Is there a gap in a qubit chain with the move 010 ↔ 100?

Each site of an infinite chain has the states |0⟩, |1⟩, and H = Σhᵢ, where hᵢ acts on 3 consecutive sites as 3P₁ + P₂, with orthogonal projectors on
P₁: |010⟩ − 2|100⟩
P₂: the span of |011⟩, |110⟩, |111⟩
Bound Δ, the infimum of the positive spectrum over all finite defects and domain walls between zero-energy states.

All bounds are rounded outwards (lower ones down, upper ones up). The percentage width comes from the printed bounds, as does the percentage after “at least”, which is rounded down.

The moves conserve the count N(1). Up to period 3, the repeating pattern on which no term acts is 0.

Upper bounds. H maps a finite defect in such patterns only to other shapes and positions of it, and any positive level among these is at least Δ (z is the Bloch phase per step, tried at ±1). A search of hundreds of defects for low levels gave this example:
- …000 1 000… only hops, in steps of 1. On it 5H = 15 − 6z − 6z⁻¹. At z = 1 this is 3/5.

On 4 sites, h₁+h₂ splits the strings on which it acts into connected classes:
0010 0100 1000: [[3,−6,0], [−6,15,−6], [0,−6,12]]/5, eigenvalues 0, 9/5, 21/5
0011 (and 2 more with this spectrum): 1
0101 1001: [[3,−6], [−6,12]]/5, eigenvalues 0, 3
0110 (and 3 more with this spectrum): 2
1010 1100: [[3,−6], [−6,17]]/5, characteristic polynomial 5x² − 20x + 3, eigenvalues (10 − √85)/5, (10 + √85)/5

On 5 sites, h₁+h₂+h₃ has these classes:
00010 00100 01000 10000: [[3,−6,0,0], [−6,15,−6,0], [0,−6,15,−6], [0,0,−6,12]]/5, characteristic polynomial x(x − 3)(25x² − 150x + 153), eigenvalues 0, (15 − 6√2)/5, 3, (15 + 6√2)/5
00011: 1
00101 01001 10001: [[3,−6,0], [−6,15,−6], [0,−6,12]]/5, eigenvalues 0, 9/5, 21/5
00110 (and 6 more with this spectrum): 2
01010 01100 10010 10100 11000: [[6,−6,−6,0,0], [−6,22,0,0,0], [−6,0,15,−6,0], [0,0,−6,15,−6], [0,0,0,−6,17]]/5, eigenvalues 0.199, 1.66, 3.40, 4.68, …
01011 10011: [[8,−6], [−6,17]]/5, eigenvalues 1, 4
01110 (and 3 more with this spectrum): 3
10101 11001: [[3,−6], [−6,17]]/5, characteristic polynomial 5x² − 20x + 3, eigenvalues (10 − √85)/5, (10 + √85)/5
11010 11100: [[8,−6], [−6,22]]/5, characteristic polynomial 5x² − 30x + 28, eigenvalues (15 − √85)/5, (15 + √85)/5

Lower bounds. Let εₘ be the least nonzero level of m consecutive terms with open ends. Terms more than 2 apart commute, so their products are ≥ 0, and ‖h‖ ≤ 3. Squaring the block and adding its translates, as Knabe did, then gives Δ ≥ (mεₘ − 2² × 3)/(m − 2), which no length below makes positive. More flexibly, a semidefinite program makes Σᵢⱼhᵢhⱼ/(m − |i − j|) − γΣhᵢ/m + Y⊗1 − 1⊗Y ≥ 0 on the block, where Y acts on the excited states of m − 1 terms, within each class of strings that they connect. Over all translates Y cancels and only distant products are missing, so H² ≥ γH and Δ ≥ γ.
m | largest matrix | εₘ ≥ | in the class of | unknowns in Y | γ | seconds
3 | 5 | 0.1560 | 10101 | 14 | fails (≈ −0.33) | 0.02
4 | 9 | 0.1911 | 001010 | 45 | 0.599999 | 0.09
5 | 14 | 0.1876 | 0001010 | – | not run | 0.02
6 | 28 | 0.1864 | 00001010 | – | not run | 0.03
7 | 48 | 0.1860 | 000001010 | – | not run | 0.06
8 | 90 | 0.1859 | 0000001010 | – | not run | 0.1
9 | 165 | 0.1859 | 00000001010 | – | not run | 0.2

What mattered at m = 4. Each version of that inequality is limited by a worst block state (uncertified), whose products at distance 0, 1, … add up to about the best γ, in units of its energy. With Y = 0 it has 4, 30, 25, 41% of its energy on successive terms, whereas Y forces equal shares.
version | % of its energy in the leading parts of h | products by distance | γ
Y = 0 | P₁: 52, P₂: 48 | 2.043, −0.762, −2.476, ≈0 | none
no products beyond distance 2 | P₂: 53, P₁: 47 | 1.944, −0.300, −1.308 | 0.336
full | P₁: 100 | 3.000, −2.400, ≈0, ≈0 | 0.599999

So 0.599999 ≤ Δ ≤ 3/5, a width of under 0.001% of the upper bound. The level ε₉ ≤ 0.1860, with ≈0, ≈0, ≈0, <1, 1, 3, 31, 29, 36% of its energy on successive terms, lies at least 68% below Δ: the ends put it inside the bulk gap.